A ladder of bounds on the lowest ¹Σg⁺ level of two electrons on two charges 3/4 at R = 1.25 bohr

Two electrons move in the continuum around fixed point charges: X(1) and X(2) are a distance R apart, where R = 1.25. In atomic units Ĥ = h₁ + h₂ + 1/r₁₂, with h = −∇²/2 − (3/4)/r_X(1) − (3/4)/r_X(2). Energies omit the Coulomb energy among the centres, (9/16)/1.25 = 0.45. The point group is D∞h, of whose rotations about the z axis only multiples of 45° are used to sort the states. In the sector ¹Σg⁺ (totally symmetric), the levels are E₀ ≤ E₁ ≤ …, with each multiplet counted once. Enclose E₀.

Bounds are rounded outwards (lower ones and ρ down, upper ones up). Percentage gaps come from the printed numbers.

The simplest bound unites the centres. With the hydrogen-like g_A = −∇²/2 − 1.5/r_A, h = (1/2)g_X(1) + (1/2)g_X(2), so dropping the repulsion and filling each g's shells gives at least −2.25 for singlets (1s²). The states of h below −0.059 are counted by the eigenvalues above 1 of its Birman–Schwinger kernel. Expanding that in 1300 Sturmians, with a bound on the rest, shows that eigenvalue number 31 is at most 0.895, so there are only 30: 6×σg + 4×σu + 4×πu + 2×πg + 2×δg + δu + φu. Gaussian orbitals |i⟩ approximate those, and 2×σu + 2×πu + 3×σg + δg + πg more allow for correlation. Bounds on their residuals prove h ≥ Σ eᵢ|i⟩⟨i| − 0.059(1 − P), where P projects on all 43. These are the main ones used below, with their radius about the centre of charge and their e:

orbital | √⟨r²⟩ | e
1σg | 1.53 | −0.8339
2σg | 5.03 | −0.2407
3σg | 7.4 | −0.1265
4σg | 11 | −0.1126
5σg | 15 | −0.0711

¹Σg⁺ has 9·10/2 (σg⊗σg) + 6·7/2 (σu⊗σu) + 6·7/2 (πu⊗πu) + 3·4/2 (πg⊗πg) + 3·4/2 (δg⊗δg) + 1·2/2 (δu⊗δu) + 1·2/2 (φu⊗φu) = 101 configurations. Without repulsion a configuration has its bare energy, the sum of its e. A state with an electron outside P is only known to lie above −0.8339 − 0.059 = −0.8929, a ceiling on every bound from these orbitals. Bazley's projection restores part of the repulsion: by Cauchy–Schwarz, 1/r₁₂ is at least the operator that is (Q r₁₂ Q)⁻¹ on a set Q of configurations and 0 elsewhere, so that replacement lowers every level.

Alone in Q, a configuration is lifted by 1/⟨r₁₂⟩, which is less than its true ⟨1/r₁₂⟩, while the others stay at their bare energies. The lowest few are:

sector | configuration | bare | ⟨r₁₂⟩ | bare + 1/⟨r₁₂⟩ | ⟨1/r₁₂⟩
¹Σg⁺ | (1σg)² | −0.8339 − 0.8339 = −1.6678 | 1.950 | −1.15 | 0.682
¹Σg⁺ | 1σg 2σg | −0.8339 − 0.2407 = −1.0746 | 4.848 | −0.87 | 0.288
¹Σg⁺ | 1σg 3σg | −0.8339 − 0.1265 = −0.9604 | 7.022 | −0.82 | 0.171
¹Σg⁺ | 1σg 4σg | −0.8339 − 0.1126 = −0.9465 | 10.10 | −0.85 | 0.139
¹Σg⁺ | 1σg 5σg | −0.8339 − 0.0711 = −0.9050 | 13.93 | −0.83 | 0.0955

With Q made of all configurations of the lowest orbitals (12 s in all), each sector's first two levels are bounded as follows:

orbitals | size of Q in ¹Σg⁺ | E₀ ≥ | E₁ ≥
1 | 1 | −1.1550 | −1.0746
2 | 2 | −1.1522 | −1.0746
4 | 3 | −1.1500 | −1.0746
5 | 5 | −1.1460 | −0.9604
7 | 10 | −1.1452 | −0.9465
13 | 14 | −1.1444 | −0.9465
17 | 30 | −1.1429 | −0.8989
30 | 49 | −1.1421 | ceiling
36 | 69 | −1.1347 | ceiling
43 | 101 | −1.1087 | ceiling

For a normalized ψ of K symmetrized correlated Gaussians, λ = ⟨Ĥ⟩ is an upper bound and r = (Ĥ − λ)ψ is the residual. If λ < ρ ≤ E₁, then (Ĥ − E₀)(Ĥ − ρ) ≥ 0, which gives Temple's E₀ ≥ λ − ‖r‖²/(ρ − λ). Even with half its kinetic energy, h is certified to stay above −1.29. So with T the electrons' kinetic energy and any s > 0, Ĥ + c ≥ (T + s)/2 for c = 2.58 + s/2. Dividing the product by Ĥ + c discounts the residual's short wavelengths, and gives the weighted bound E₀ ≥ λ − μ(ρ + c)/(ρ − λ) for a certified μ ≥ 2⟨r|(T + s)⁻¹|r⟩. Both norms are rounded up far enough to cover the rounding of λ.

¹Σg⁺ has ρ = −0.893, s = 0.5 and c = 2.83:

K | λ | ‖r‖² | μ | Temple's bound | weighted bound | seconds
2 | −1.072 | 0.362 | 0.0552 | −3.10 | −1.670 | 0.03
4 | −1.088 | 0.236 | 0.0181 | −2.30 | −1.268 | 0.06
8 | −1.0951 | 0.114 | 0.00287 | −1.660 | −1.1227 | 0.1
16 | −1.09624 | 0.0542 | 0.000384 | −1.363 | −1.09990 | 0.3
32 | −1.096385 | 0.0167 | 3.22×10⁻⁵ | −1.1785 | −1.096692 | 0.8
64 | −1.0963970 | 0.00743 | 2.17×10⁻⁶ | −1.1330 | −1.0964177 | 2.3
128 | −1.09639774 | 0.00307 | 1.96×10⁻⁷ | −1.1115 | −1.09639961 | 7.8

In the last row ρ − λ = 0.20339774, so the weighted bound subtracts 1.96×10⁻⁷·1.937/0.20339774 ≤ 0.00000187.

Here are the lower bounds together. In brackets is each one's gap to the best upper bound, relative to the ionization energy (the ion's ground energy, from a separate trial function, less this level's upper bound: −0.834 + 1.096 = 0.262 for ¹Σg⁺).

method | ¹Σg⁺
united centres | −2.25 (440%)
bare | −1.6678 (218%)
Bazley, one configuration | −1.1550 (22%)
Bazley, 43 orbitals | −1.1087 (4.7%)
Temple | −1.1115 (5.8%)
weighted | −1.09639961 (0.00071%)
E₀ ∈ | [−1.09639961, −1.09639774]

Adding 0.45 for the centres puts ¹Σg⁺ below −0.646, at least 0.083 below separated centres with one 1s electron on a charge 3/4 and one 1s electron on another charge 3/4 (−9/32 − 9/32 = −0.5625). The last trial functions have these means, which are not bounds (Σ runs over the electrons, and equivalent centres are averaged):

state | kinetic energy | r₁₂ | 1/r₁₂ | Σ1/r_X(1)
¹Σg⁺ | 0.765 | 2.76 | 0.467 | 1.552